Ground-state conditions on ⟨ZZ⟩ for the spin-1/2 XYZ model in a field on the bond-decorated body-centred cubic lattice, η = 0.8, Δ = −0.3, h = 0.8

Spins 1/2 with Pauli matrices X, Y, Z sit on the infinite body-centred cubic lattice with an extra site on every bond. Its 3D cell has five sites (A, B1 to B4), and B1(0,0,−1) is B1 shifted by (0,0,−1) cells. Each cell's eight bonds are equivalent, with J = 1: A–B1, A–B1(0,0,−1), A–B2, A–B2(1,0,0), A–B3, A–B3(−1,−1,−1), A–B4, A–B4(0,1,0).
H = Σ J (XᵢXⱼ + η YᵢYⱼ + Δ ZᵢZⱼ) − h Σ Zᵢ counts each bond once, with η = 0.8, Δ = −0.3 and h = 0.8. Bound z, the mean of ⟨ZZ⟩ over the bonds, from both sides, for every periodic state that has the least energy per site, e.

Bounds and ranges are rounded outwards (lower ends down, upper ends up). Widths and percentages come from the printed numbers.

Let x be the mean of ⟨XX⟩ over the bonds, y that of ⟨YY⟩ over the bonds, z that of ⟨ZZ⟩ over the bonds and m(A), m(B) those of ⟨Z⟩ over each letter's sites. Then e = 1.6 x + 1.28 y − 0.48 z − 0.16 m(A) − 0.64 m(B). A ground state is stationary, ⟨[H, O]⟩ = 0 for any local O. It is also stable, ⟨P†[H, P]⟩ ≥ 0, as no local operator P can lower its energy (Bratteli–Kishimoto–Robinson). Both conditions are linear in the state, so they survive averaging over symmetries.

Call A site 0 and its neighbours B1, B2, B3, B4, B1(0,0,−1), B2(1,0,0), B4(0,1,0), B3(−1,−1,−1) sites 1 to 8. Then
  [H, X₀]/2i = −0.8 Y₀ − 0.3 Y₀Z₁ − 0.3 Y₀Z₂ − 0.3 Y₀Z₃ − 0.3 Y₀Z₄ − 0.3 Y₀Z₅ − 0.3 Y₀Z₆ − 0.3 Y₀Z₇ − 0.3 Y₀Z₈ − 0.8 Z₀Y₁ − 0.8 Z₀Y₂ − 0.8 Z₀Y₃ − 0.8 Z₀Y₄ − 0.8 Z₀Y₅ − 0.8 Z₀Y₆ − 0.8 Z₀Y₇ − 0.8 Z₀Y₈
  [H, Y₀]/2i = 0.8 X₀ + 0.3 X₀Z₁ + 0.3 X₀Z₂ + 0.3 X₀Z₃ + 0.3 X₀Z₄ + 0.3 X₀Z₅ + 0.3 X₀Z₆ + 0.3 X₀Z₇ + 0.3 X₀Z₈ + Z₀X₁ + Z₀X₂ + Z₀X₃ + Z₀X₄ + Z₀X₅ + Z₀X₆ + Z₀X₇ + Z₀X₈
For P = aX₀ + ibY₀, stability reads a²(0.8 m(A) + 2.4 z − 6.4 y) + 2ab(−0.8 − 2.4 m(B)) + b²(0.8 m(A) + 2.4 z − 8x) ≥ 0 for all real a and b. In particular a = ±b gives 1.6 m(A) + 4.8 z − 6.4 y − 8x − 1.6 − 4.8 m(B) ≥ 0 and 1.6 m(A) + 4.8 z − 6.4 y − 8x + 1.6 + 4.8 m(B) ≥ 0.
Stationarity of Y₀X₁, with equivalent strings merged and A(0,0,1) as site 9, is
  m(A) − 0.8 m(B) + 0.8 x − 0.8 y + 0.9 ⟨X₀X₁Z₂⟩ + 0.3 ⟨X₀X₁Z₅⟩ + 0.9 ⟨X₀X₁Z₆⟩ − 0.3 ⟨Y₀Y₁Z₉⟩ − 0.8 ⟨Y₀Z₁Y₉⟩ + 3⟨Z₀X₁X₂⟩ + ⟨Z₀X₁X₅⟩ + 3⟨Z₀X₁X₆⟩ = 0.

Any state bounds e from above. These repeat a unit along the given cell vectors, perhaps with commuting or disjoint gates on top, so that interval arithmetic can evaluate them on the infinite lattice.
optimized unit | repeated by | e ≤
five unentangled spins | (1,0,0) (0,1,0) (0,0,1) | −1.7655
five spins with 8 commuting gates exp(−iθSᶻSᶻ), one a bond, in local axes | (1,0,0) (0,1,0) (0,0,1) | −1.7852
one 15-site cluster | (1,1,−1) (1,0,1) (0,1,1) | −1.7780
one 15-site cluster joined by three 4-site gates | (1,1,3) (1,0,0) (0,1,0) | −1.7865

The matrix ⟨P†Q⟩ over any list of operators is positive semidefinite in every state. A ground state averaged over symmetries keeps its energy, so entries can be equated under translations and 48 point operations, and many vanish or coincide by spin symmetries and time reversal. Optimizing over the remaining entries, or moments, is a semidefinite program, whose dual certificate is verified in interval arithmetic. Lists are centred on A and B1, with 1 included, and reach is the sum of an operator's sites' distances from the centre, in bonds. This positivity uses X, Y, Z to reach 2 (51+51); H's own bond strings to reach 1 (24+6); other Pauli strings on bonds to reach 1 (48+12); products of spins two steps apart to reach 2 (324+135). Stability uses X, Y, Z to reach 2 (51+51); bond strings to reach 1 (72+18). The equations come from those short products O of two listed operators whose commutator needs no new moment. Each row minimizes and maximizes z, and also e where no trial energy is assumed.
row | constraints | moments | equations | z | width, of the possible 2 | e | seconds for z
1 | positivity, and e at most the unentangled state's | 533 | 0 | −0.097 to 0.187 | 14% | ≥ −1.7978 | 5
2 | positivity, and e at most the best trial state's | 533 | 0 | −0.051 to 0.114 | 8.3% | ≥ −1.7978 | 5
3 | positivity and stationarity, with no trial state | 533 | 18 | −0.670 to 0.997 | 83% | −1.7971 to 1.8680 | 3
4 | row 3, and stability for P on one site | 533 | 18 | −0.398 to 0.985 | 69% | −1.7971 to −0.4807 | 4
5 | row 3, and stability for sums of one-site operators | 661 | 39 | −0.339 to 0.738 | 54% | −1.7971 to −0.6303 | 5
6 | row 5, with bond strings in those sums | 973 | 75 | −0.099 to 0.667 | 38% | −1.7971 to −1.2952 | 4
7 | row 6 without stationarity | 973 | 0 | −0.105 to 0.669 | 39% | −1.7976 to −1.2843 | 6
8 | row 6, and e at most the best trial state's | 973 | 75 | −0.008 to 0.068 | 3.8% | ≥ −1.7971 | 6
9 | row 8 with longer lists | 3119 | 220 | 0.014 to 0.057 | 2.2% | ≥ −1.7921 | 40

Row 9 takes X, Y, Z to reach 3 (219+93); H's own bond strings to reach 3 (48+48); other Pauli strings on bonds to reach 3 (96+96) for positivity and X, Y, Z to reach 3 (219+93) for stability. The trial energy alone (row 2) leaves a window of 0.165, stability and stationarity alone (row 6) leave 0.766, and together (row 8) they leave 0.076. With no wavefunction at all, the conditions prove e ≤ −1.2952, which is weaker than even the unentangled state.

The rows' certificates aren't printed. Row 9 gives the best lower bound on e, and a trial state the best upper one. So −1.7921 ≤ e ≤ −1.7865, which is 0.0210 to 0.0266 below the unentangled state's −1.7655. Diagonalizing 10 sites with periods (1,1,0) (1,0,1) (0,1,1) gives an uncertified −1.8001, which the lower bound rules out for the infinite lattice.
The result is 0.014 ≤ z ≤ 0.057, from row 9. The unentangled state has 0.110, which is ruled out, and the best trial state has 0.044. Row 8 also bounds other symmetry-averaged means:
mean | proved range
x | −0.862 to −0.768
y | −0.178 to −0.055
m(A) | 0.183 to 0.253
XX on A–A(1,0,0) (2 steps apart) | 0.809 to 0.929
XX on A–B1(1,0,0) (3 steps apart) | −0.880 to −0.744
XX on A–B1(−1,0,0) (3 steps apart) | −0.878 to −0.748

At other fields, row 6 needs no trial state to give:
h | z | e | width of e's range, relative to its lower end
0.2 | −0.258 to 0.308 | −1.6441 to −0.5526 | 66%
0.4 | −0.218 to 0.412 | −1.6758 to −0.8746 | 48%
0.6 | −0.159 to 0.538 | −1.7272 to −1.0981 | 36%
1 | −0.039 to 0.781 | −1.8842 to −1.4882 | 21%
1.2 | 0.020 to 0.903 | −1.9869 to −1.6844 | 15%
1.6 | 0.164 to 0.978 | −2.2330 to −2.0842 | 6.7%